The spinless Salpeter equation for two quarks of mass 5 GeV in the logarithmic potential

In the continuum in three dimensions (ħ = c = 1, r in GeV⁻¹), H = 2√(p² + 25) + V(r), with V = 0.75 ln r. Bound the lowest level E for ℓ = 0, 1 and 2. Gaps are relative to the kinetic energy, without the rest mass.

Bounds are rounded outwards (lower ones down, upper ones up). Gaps and other percentages come from the printed numbers.

Two local substitutes for the root give lower bounds. One is Herbst's inequality, which in the sector ℓ is |p| ≥ C/r with C = 2Γ(ℓ/2 + 1)²/Γ(ℓ/2 + ½)². It's applied after √(p² + 25) ≥ s|p| + 5√(1 − s²) for any s in [0, 1]. The other uses that the square root is operator monotone: for any φ(r), 25 + p² ≥ M = 25 + φ′ + (2ℓ + 2)φ/r − φ², so H ≥ V + 2√M if M ≥ 0. From above, the root lies below each tangent (25 + p² + μ²)/(2μ), which gives a Schrödinger operator, and Ritz's method can take it exactly in momentum space. All bounds are proved in interval arithmetic. Brackets show the gap to the best bound on the other side.

For ℓ = 0, where the kinetic energy is about 0.389 (uncertified):
- With C = 2/π and s = 0.27, V + 0.54C/r ≥ 0.1649, with its minimum at r ≈ 0.46, and the mass adds about 9.6286, so E ≥ 9.793 (123%).
- φ = 1.4 gives M = 2.8/r + 23.04 and E ≥ 10.132 (36%), tightest at r ≈ 0.72.
- φ = 0.45 + 1.59r e^(−0.5r) gives M = 0.9/r + 24.7975 + 4.77e^(−0.5r) − 2.226r e^(−0.5r) − 2.5281r²e^(−r) and E ≥ 10.256 (4.4%), tightest at r ≈ 0.36 and 1.2.
- The best φ solves a Klein–Gordon problem: a validated node count shows 25 + p² ≥ max(10.27245 − V, 0)²/4, so E ≥ 10.27245 (0.12%).
- The nonrelativistic tangent μ = 5 adds 10 to the level of p²/5 + V, at most 0.287591, so E ≤ 10.28760 (3.9%).
- The tangent μ = 5.19 adds about 10.006956 to the level of p²/5.19 + V, at most 0.273605, so E ≤ 10.28057 (2.1%).
- The radial function e^(−1.4r) has ⟨V⟩ ≈ −0.080126 and ⟨p²⟩ = 1.96, so Jensen's inequality would put its kinetic term below 10.384604. Its momentum density, ∝ p²/(p² + 1.96)⁴, gives about 10.369463, so E ≤ 10.28934 (4.3%).
- Polynomials of 4, 6 and 8 terms times e^(−3r) give E ≤ 10.2729904, 10.2729356 and 10.2729356 (2.6 s).
So 10.27245 ≤ E ≤ 10.2729356, a gap of 0.12%. The last Ritz step gained under 0.1% of that.

For ℓ = 1, where the kinetic energy is about 0.386 (uncertified):
- With C = π/2 and s = 0.27, V + 0.54C/r ≥ 0.8423, with its minimum at r ≈ 1.1, and the mass adds about 9.6286, so E ≥ 10.470 (66%).
- φ = 1.4 gives M = 5.6/r + 23.04 and E ≥ 10.652 (19%), tightest at r ≈ 1.4.
- φ = 2.61 − 4.428/(2 + r) gives M = 10.44/r + 18.1879 − 17.712/(r(2 + r)) + 23.11416/(2 + r) − 15.179184/(2 + r)² and E ≥ 10.7222 (0.43%), tightest at r ≈ 0.94 and 2.3.
- The best φ gives E ≥ 10.72373 (0.035%).
- The nonrelativistic tangent μ = 5 adds 10 to the level of p²/5 + V, at most 0.735198, so E ≤ 10.73520 (3.0%).
- The tangent μ = 5.19 adds about 10.006956 to the level of p²/5.19 + V, at most 0.721212, so E ≤ 10.72817 (1.2%).
- The radial function r e^(−1.4r) has ⟨V⟩ ≈ 0.357374 and ⟨p²⟩ = 1.96, so Jensen's inequality would put its kinetic term below 10.384604. Its momentum density, ∝ p⁴/(p² + 1.96)⁶, gives about 10.377034, so E ≤ 10.73441 (2.8%).
- Polynomials of 4, 6 and 8 terms times r e^(−3r) give E ≤ 10.7255909, 10.7238665 and 10.7238640 (2.6 s).
So 10.72373 ≤ E ≤ 10.7238640, a gap of 0.035%. The last Ritz step gained 1.9% of that.

For ℓ = 2, where the kinetic energy is about 0.385 (uncertified):
- With C = 8/π and s = 0.27, V + 0.54C/r ≥ 1.2046, with its minimum at r ≈ 1.8, and the mass adds about 9.6286, so E ≥ 10.833 (44%).
- φ = 1.4 gives M = 8.4/r + 23.04 and E ≥ 10.956 (13%), tightest at r ≈ 2.2.
- φ = 0.25 + 2.102r/(2 + r) gives M = 1.5/r + 24.9375 + 14.714/(2 + r) − 1.051r/(2 + r) − 2.102r/(2 + r)² − 4.418404r²/(2 + r)² and E ≥ 11.0022 (0.55%), tightest at r ≈ 2.4.
- The best φ gives E ≥ 11.004251 (0.015%).
- The nonrelativistic tangent μ = 5 adds 10 to the level of p²/5 + V, at most 1.0143231, so E ≤ 11.014324 (2.6%).
- The tangent μ = 5.19 adds about 10.0069557 to the level of p²/5.19 + V, at most 1.0003372, so E ≤ 11.007293 (0.79%).
- The radial function r² e^(−1.4r) has ⟨V⟩ ≈ 0.6323737 and ⟨p²⟩ = 1.96, so Jensen's inequality would put its kinetic term below 10.3846040. Its momentum density, ∝ p⁶/(p² + 1.96)⁸, gives about 10.3796598, so E ≤ 11.012034 (2.0%).
- Polynomials of 4, 6 and 8 terms times r² e^(−2r) give E ≤ 11.00432221, 11.00430733 and 11.00430731 (2.9 s).
So 11.004251 ≤ E ≤ 11.00430731, a gap of 0.015%. The last Ritz step gained under 0.1% of that.

The step from ℓ = 0 to ℓ = 1 is therefore between 0.45079 and 0.45142 GeV.